When does the finite-range well (1 − r)²/r^(3/2) first bind in the s wave? Pointwise and averaged bounds

Take H = −∇² − g v(r) (ħ = 1, mass ½) in the continuum in three dimensions, with v(r) = (1 − r)²/r^(3/2) for r < 1 and v = 0 beyond. Bound states with ℓ = 0 appear at g = g₁, g₂, …. Write the radial function at zero energy as f, and bound g₁ by iterating from f₀ = 1 − r²/3. Compare the start 1 − r⁴/5, and the case of ℓ = 1.

Bounds are rounded outwards (lower ones down, upper ones up), and Temple's parameter ρ is rounded down. Errors and gaps come from the printed numbers.

Let h = Gf be the bounded solution of −h″ − 2h′/r = v f on r ≤ 1 with h′(1) = −h(1), which joins on to the radial function 1/r outside. G has a positive kernel and eigenvalues 1/gⱼ, so g₁ lies between the extremes of f/Gf for any positive f (Collatz–Wielandt). Put fₙ₊₁ = Gfₙ.

v f₀ = 1/r^(3/2) − 2/√r + 2√r/3 + 2r^(3/2)/3 − r^(5/2)/3
f₁ = 992/945 − 4√r/3 + 8r^(3/2)/15 − 8r^(5/2)/105 − 8r^(7/2)/189 + 4r^(9/2)/297
f₀/f₁ has its minimum 1/(992/945) = 945/992 ≈ 0.95262 at r = 0, and has its maximum (2/3)/(1504/10395) = 3465/752 ≈ 4.6077 at r = 1.
v f₁ = 992/(945r^(3/2)) − 4/(3r) − 1984/(945√r) + 16/5 + 992√r/945 − 52r/21 + 608r²/945 + 76r³/3465 − 16r⁴/231 + 4r⁵/297
f₂ = 111736/155925 − 3968√r/2835 + 2r/3 + 7936r^(3/2)/14175 − 8r²/15 − 3968r^(5/2)/33075 + 13r³/63 − 152r⁴/4725 − 38r⁵/51975 + 8r⁶/4851 − r⁷/4158
f₁/f₂ has its minimum (992/945)/(111736/155925) = 20460/13967 ≈ 1.4649 at r = 0, and has its maximum (1504/10395)/(28393/436590) = 63168/28393 ≈ 2.2248 at r = 1. Then f₃ and f₄ are found in the same way, but not written out.

G is symmetric, so aᵢ₊ⱼ = ∫₀¹ r² v fᵢ fⱼ dr depends only on i + j, and each aₖ/aₖ₊₁ is a Rayleigh quotient above g₁.
a₀ = 2/3 − 4/5 + 2/21 + 8/27 − 10/99 − 4/117 + 2/135 = 6208/45045 ≈ 0.1378177
a₁ = 617528/9823275 ≈ 0.06286376, a₀/a₁ = 2199960/1003483 ≈ 2.192324
a₂ ≈ 0.03208520, a₁/a₂ ≈ 1.959276
a₃ ≈ 0.01687333, a₂/a₃ ≈ 1.901533
a₄ ≈ 0.008953890, a₃/a₄ ≈ 1.884469

Temple's inequality needs a number ρ ≤ g₂. Here Tr G = ∫₀¹ r v dr = 16/15 ≈ 1.0667, so g₁ ≤ a₁/a₂ ≤ 1.96 gives g₂ ≥ 1/(16/15 − 1/1.96) ≥ 1.79, which is no use, being below g₁. Likewise Tr G² = 104/315 ≈ 0.33016 gives g₂ ≥ 3.78. With ρ = 3.78, g₁ ≥ (ρaₖ₊₁ − aₖ)/(ρaₖ₊₂ − aₖ₊₁) if the numerator is positive, and k = 0 gives about 0.0998073/0.0584183. The row for fₙ gives the extremes of fₙ₋₁/fₙ, and then Temple's lower and Rayleigh's upper bound from the unrounded moments up to a₂ₙ, each pair with its relative gap.

iterate | least ratio | greatest | gap/g₁ | Temple | Rayleigh | gap/g₁
f₁ | 0.95 | 4.61 | 195% | 1.70 | 1.960 | 14%
f₂ | 1.46 | 2.23 | 41% | 1.8675 | 1.8845 | 0.91%
f₃ | 1.70 | 1.965 | 14% | 1.87553 | 1.87729 | 0.094%
f₄ | 1.812 | 1.903 | 4.8% | 1.876304 | 1.876499 | 0.010%

A validated node count gives 1.8763986 < g₁ < 1.8763987, and g₂ ≈ 5.567. Measured from the middle of that interval, the last step divided the least ratio's error by 2.7 and Rayleigh's by 8.9. Knowing g₂ ≥ 5.56 would raise Temple's bound at f₂ to 1.87572, and cut its error from 0.47% to 0.036%.

Starting instead from f₀ = 1 − r⁴/5:
v f₀ = 1/r^(3/2) − 2/√r + √r − r^(5/2)/5 + 2r^(7/2)/5 − r^(9/2)/5
f₁ = 6848/6435 − 4√r/3 + 8r^(3/2)/15 − 4r^(5/2)/35 + 4r^(9/2)/495 − 8r^(11/2)/715 + 4r^(13/2)/975
f₀/f₁ has its minimum 1/(6848/6435) = 6435/6848 ≈ 0.93969 at r = 0, and has its maximum (4/5)/(3776/25025) = 5005/944 ≈ 5.3019 at r = 1.
v f₁ = 6848/(6435r^(3/2)) − 4/(3r) − 13696/(6435√r) + 16/5 + 6848√r/6435 − 88r/35 + 16r²/21 − 368r³/3465 − 16r⁴/585 + 1112r⁵/32175 − 16r⁶/825 + 4r⁷/975
f₂ = 19766/27027 − 27392√r/19305 + 2r/3 + 54784r^(3/2)/96525 − 8r²/15 − 27392r^(5/2)/225225 + 22r³/105 − 4r⁴/105 + 184r⁵/51975 + 8r⁶/12285 − 139r⁷/225225 + 2r⁸/7425 − 2r⁹/43875
f₁/f₂ has its minimum (6848/6435)/(19766/27027) = 71904/49415 ≈ 1.4551 at r = 0, and has its maximum (3776/25025)/(226141/3378375) = 509760/226141 ≈ 2.2542 at r = 1.
a₀ = 2/3 − 4/5 + 2/7 − 4/55 + 8/65 − 4/75 + 2/475 − 4/525 + 2/575 = 326912/2187185 ≈ 0.1494670
a₁ = 4594846/69015375 ≈ 0.06657714, a₀/a₁ ≈ 2.245020
a₂ ≈ 0.03381725, a₁/a₂ ≈ 1.968733
So a₁/a₂ gives g₁ ≤ 1.969, an error of 4.9% instead of 4.5%, and f₁/f₂ lies between 1.45 and 2.26, a gap of 43% instead of 41%.

For ℓ = 1, the radial function is r f, −h″ − 4h′/r = v f with h′(1) = −3h(1), and aᵢ₊ⱼ = ∫₀¹ r⁴ v fᵢ fⱼ dr. From f₀ = 1 − 3r²/5:
v f₀ = 1/r^(3/2) − 2/√r + 2√r/5 + 6r^(3/2)/5 − 3r^(5/2)/5
f₁ = 544/1575 − 4√r/7 + 8r^(3/2)/27 − 8r^(5/2)/275 − 24r^(7/2)/455 + 4r^(9/2)/225
f₀/f₁ has its minimum 1/(544/1575) = 1575/544 ≈ 2.8952 at r = 0, and has its maximum (2/5)/(4192/675675) = 135135/2096 ≈ 64.473 at r = 1.
v f₁ = 544/(1575r^(3/2)) − 4/(7r) − 1088/(1575√r) + 272/189 + 544√r/1575 − 62012r/51975 + 203872r²/675675 + 21212r³/225225 − 1808r⁴/20475 + 4r⁵/225
f₂ = 2036744/30405375 − 2176√r/11025 + r/7 + 4352r^(3/2)/42525 − 136r²/945 − 2176r^(5/2)/86625 + 31006r³/467775 − 50968r⁴/4729725 − 5303r⁵/2252250 + 904r⁶/552825 − 2r⁷/7875
f₁/f₂ has its minimum (544/1575)/(2036744/30405375) = 1312740/254593 ≈ 5.1562 at r = 0, and has its maximum (4192/675675)/(133307/425675250) = 2640960/133307 ≈ 19.811 at r = 1.
a₀ = 2/7 − 4/9 − 2/55 + 24/65 − 14/125 − 36/425 + 18/475 = 5574592/363738375 ≈ 0.01532583
a₁ = 97583/118243125 ≈ 0.0008252742, a₀/a₁ ≈ 18.57059
a₂ ≈ 0.00005922656, a₁/a₂ ≈ 13.93419
a₃ ≈ 4.800040×10⁻⁶, a₂/a₃ ≈ 12.33876
a₄ ≈ 4.123497×10⁻⁷, a₃/a₄ ≈ 11.64070
Tr G³ ≈ 0.0010041 and g₁ ≤ a₁/a₂ ≤ 13.94 allow ρ = 11.6. That is too low for Temple's inequality at f₂, so the least value of f₁/f₂ and the quotient a₃/a₄ leave 5.1 ≤ g₁ ≤ 11.65.